One proton and two neutrons in the 0f7/2 shell with J = 0 and J = 2 pairing: bounds on the lowest T = 1/2 level

One proton and two neutrons occupy one j = 7/2 orbit, a finite basis of 16 states, as in the simplest model of ⁴³Sc on a ⁴⁰Ca core. In MeV,
H = −n₀ − 0.5 n₂,
where n_J counts the pairs of angular momentum J = 0, …, 7 (isospin 1 for even J, 0 for odd). Bound E, the lowest of the 16 levels with isospin T = 1/2 and any total spin I.

After allowing for any numerical error, bounds are rounded outwards (lower ones down, upper ones up). Gaps and percentages come from the printed numbers.

⟨H⟩ depends only on the mean n_J ≥ 0, so minimizing it under any conditions that every state obeys bounds E from below. There are 3·2/2 = 3 pairs, so E ≥ 3·(−1) = −3. Written as a sum over pairs, T² fixes Y = n₀ + n₂ + n₄ + n₆ at T(T + 1)/2 + 3·3·1/8 = 3/2. These sum rules give −1.500, at n₀ = 3/2 and n₁ = 3/2.

The square of the rank-k multipole operator (k = 1, …, 7) can't be negative. Recoupled into pairs, it is G_k = 3 + 2 Σ R_k(J) n_J ≥ 0, with R_k(J) = −8(−1)^J{7/2 7/2 J; 7/2 7/2 k} (a 6j symbol). The isovector one (k ≥ 1) is G′_k = 9 + 2 (Σ_(J even) − 3 Σ_(J odd)) R_k(J) n_J ≥ 0. The SO(5) quasi-spin Casimir gives n₀ = [(3 − v)(19 − v)/4 + t(t + 1) − 3/4]/8 at seniority v and reduced isospin t. State counting allows (v, t) = (1, 1/2) and (3, 1/2), with n₀ = 9/8 and 0, so n₀ ≤ 9/8.

Of these 15 inequalities the minimum violates five. Each step imposes the violated one that raises the bound most. Only the closest runners-up are named.
1. Imposing n₀ ≤ 9/8 gives E ≥ −1.313, at n₀ = 9/8, n₁ = 3/2 and n₂ = 3/8. In its place, G₁ (which was −2.8) would give no gain, G₃ (which was −1.9) would give no gain and G₅ (which was −0.14) would give no gain.
2. G₁ = 3 − (126 n₀ + 118 n₁ + 102 n₂ + 78 n₃ + 46 n₄ + 6 n₅ − 42 n₆ − 98 n₇)/63 is −8/3 there. Imposing G₁ ≥ 0 gains nothing, but moves the minimum to n₀ = 9/8, n₂ = 3/8 and n₅ = 3/2.
Now all 15 hold. The linear program's multipliers give a certificate, in which no term after the first is negative in this sector. Using Σ n_J = 3,
H = −1.3125 + 0.5 n₄ + 0.5 n₆ + 0.5 (9/8 − n₀) − 0.5 (Y − 3/2) ≥ −1.3125.
Leaving out one group at a time, the linear program falls to −1.500 without seniority, and can spare the G′_k, the even-rank G_k or the odd-rank G_k.

Trial states in this sector bound E from above. The one of seniority 1, with n_J ≈ 1.13, 0.13, 0.07, 0.29, 0.13, 0.46, 0.18, 0.63, gives E ≤ −1.159. The best T = 1/2 vector in 22 determinants (7 ms), with n_J ≈ 1.06, 0.22, 0.27, 0.26, 0.07, 0.19, 0.10, 0.83, gives E ≤ −1.196. The best vector's excess of 0.117 MeV over −1.313 comes from the certificate's terms (multiplier times value in the unrounded state), led by 0.5·0.0989 for n₆ (42%), 0.5·0.0684 for n₄ (29%) and 0.5·0.0657 for (9/8 − n₀) (28%). The other 1% is rounding.

For O of the form a†a†a† (T1) or a†a†a (T2), the three-body terms of O†O + OO† ≥ 0 cancel, which leaves 37 matrix conditions on the n_J, of size ≤ 8. Another minimum of the linear program satisfies them all, so they gain nothing.
conditions | E ≥ | gap | time
sum rules | −1.500 | 30% | <1 ms
linear program | −1.313 | 12% | 1 ms
+ T1 | −1.313 | 12% | 20 ms
+ T2 | −1.313 | 12% | 50 ms
Gaps to the upper bound are shares of the 1.008 MeV of binding below −0.188, the mean energy of all T = 1/2 states. So −1.313 ≤ E ≤ −1.196 MeV.

With one proton, other numbers of neutrons and the least isospin that each allows, the two lower bounds and the upper one are:
neutrons | levels | linear program | + T1, T2 | E ≤
1 | 4 | 0.00 | 0.00 | 0.01
2 | 16 | −1.32 | −1.32 | −1.19
3 | 34 | −2.32 | −2.10 | −1.62
4 | 45 | −3.07 | −2.73 | −2.21
The second difference E(1) + E(3) − 2E(2) is therefore between 0.28 and 1.03 MeV. So E(2) lies below the mean of its neighbours.